A donor with three different masses

The masses along x, y and z are 1, 2.5 and 4. In effective atomic units H = ½p_x² + 0.2p_y² + 0.125p_z² − 1/r. Enclose E, the second level with odd parity under x → −x, odd parity under y → −y and even parity under z → −z, in the 3D continuum.

Bounds are rounded outwards (lower ones down, upper ones up), and each ε up to which W ≥ 0 is proved is rounded down. Gaps and percentages come from the printed numbers.

Lowering every inverse mass to 0.25 leaves a Coulomb level with n = 4, so E ≥ −1/(2·0.25·4²) ≥ −0.12500.

To prove E ≥ ε, show that H − ε has at most one negative eigenvalue. For a share t of the kinetic energy, write H − ε = [t(p² + λ²)/2 − 1/r] + W. The bracket is diagonal in the Sturmians, which are Coulomb functions with the common exponent λ and ⟨1/r⟩ = 1. Its entries are tλn − 1, with n = radial nodes + ℓ + 1, so only the first few are negative. W is a sum of squares ‖Xψ‖². Projecting each Xψ on a few Sturmians can only lower it, and leaves a finite matrix (Bazley–Fox).

Take t = 0.25, λ = 0.76 and ε = −0.07221, so that W = 0.375p_x² + 0.075p_y² + 0.00001. Drop the last term, which is positive. Let c₁ to c₅ be ψ's coefficients on (nℓ, abs(m)) = (3d, 2), (4d, 2), (5d, 2), (5g, 4), (5g, 2). The bracket is nonnegative on all others, and on these it gives
  −0.43c₁² − 0.24c₂² − 0.05c₃² − 0.05c₄² − 0.05c₅².
Projected on n ≤ 4, the term in p_x² adds
  0.34200(c₁ + (√6/12)c₂ − (√21/42)c₃ − (5/8)c₄ + (5√7/56)c₅)²
  + 0.21375(c₂ + (√14/7)c₃ + (√6/12)c₄ − (√42/84)c₅)²
  + 0.14250(c₃)²
  + 0.14250(c₄)²
  + 0.14250(c₅)².
The term in p_y² adds
  0.068400(c₁ + (√6/12)c₂ − (√21/42)c₃ + (5/8)c₄ + (5√7/56)c₅)²
  + 0.042750(c₂ + (√14/7)c₃ − (√6/12)c₄ − (√42/84)c₅)²
  + 0.028500(c₃)²
  + 0.028500(c₄)²
  + 0.028500(c₅)².
The sum has the diagonal −0.0196, 0.0336, 0.199, 0.292, 0.145. Eliminating c₅ down to c₁ gives the pivots 0.145, 0.279, 0.193, −0.051, 0.013. With only one negative pivot, E ≥ −0.07221.

Now every square is projected on n ≤ N + 1 and ℓ ≤ max ℓ + 1. The upper bound is Rayleigh–Ritz's on n ≤ N, with its own λ, and both are checked in interval arithmetic.
N | max ℓ | functions | λ | t | lower | upper | gap/binding | seconds, given λ
4 | 3 | 2 | 0.7 | 0.24 | −0.0644 | −0.0491 | 0.28 | 0.04
5 | 4 | 5 | 0.7 | 0.24 | −0.0593 | −0.0507 | 0.16 | 0.03
7 | 6 | 14 | 0.7 | 0.22 | −0.05578 | −0.05456 | 0.022 | 0.05
9 | 8 | 30 | 0.7 | 0.22 | −0.055264 | −0.055099 | 0.0030 | 0.04
12 | 11 | 70 | 0.8 | 0.17 | −0.0551964 | −0.0551891 | 1.3e-4 | 0.07
16 | 12 | 154 | 0.8 | 0.17 | −0.05519304 | −0.05519250 | 9.8e-6 | 0.07
22 | 14 | 336 | 1 | 0.11 | −0.055192757 | −0.055192721 | 6.5e-7 | 0.3
The binding energy obeys 0.055192721 ≤ −E ≤ 0.055192757, and relative gaps use its lower end. The earlier lower bounds fall short of the best upper one by 126% (heaviest mass) and 31% (the worked projection).

At N = 12 and ε = −0.0551964, W = 0.415p_x² + 0.115p_y² + 0.04p_z² + 0.0007964. Without the term in p_x², the bound is −0.120; without p_y², the bound is −0.077; without p_z², the bound is −0.0586.

Keeping only the lowest angular momenta, at N = 12 and the same λ, with t searched afresh:
max ℓ | its weight in ψ at N = 22 (uncertified) | lower | upper
2 | 0.8955 | −0.0641 | −0.0491
4 | 0.0914 | −0.0567 | −0.0541
6 | 0.0117 | −0.05534 | −0.05503
8 | 0.0013 | −0.055208 | −0.055173

At N = 12 and λ = 0.8, a small t leaves more Sturmians with tλn < 1, and a large t makes W ≥ 0 fail sooner:
t | 1/(tλ) | W ≥ 0 is proved up to ε = | lower
0.02 | 62.5 | −0.00640 | none found
0.04 | 31.3 | −0.01280 | none found
0.09 | 13.9 | −0.02880 | −0.0551997
0.17 | 7.35 | −0.05440 | −0.0551964
0.2 | 6.25 | −0.06400 | −0.06401

The best Ritz function's moments (uncertified) are ⟨1/r⟩ ≈ 0.110, ⟨x²⟩ ≈ 78.3, ⟨y²⟩ ≈ 57.3, ⟨z²⟩ ≈ 20.7, ⟨p_x²⟩ ≈ 0.0526, ⟨p_y²⟩ ≈ 0.106 and ⟨p_z²⟩ ≈ 0.0625.

Other levels, bounded the same way:
sector | level | lower | upper | level − E ≥ | ≤
even in x, even in y, even in z | 1 | −1.02811 | −1.02799 | −0.97292 | −0.97279
even in x, even in y, odd in z | 1 | −0.326636 | −0.326631 | −0.271444 | −0.271438
even in x, odd in y, even in z | 1 | −0.275270 | −0.275267 | −0.220078 | −0.220074
odd in x, odd in y, even in z | 1 | −0.094841 | −0.094840 | −0.039649 | −0.039647

Varying the mass along z:
mass along z | binding at least | at most
1.2 | 0.046862 | 0.046863
2.8 | 0.052577 | 0.052578
4 | 0.055192 | 0.055193
5.6 | 0.058045 | 0.058050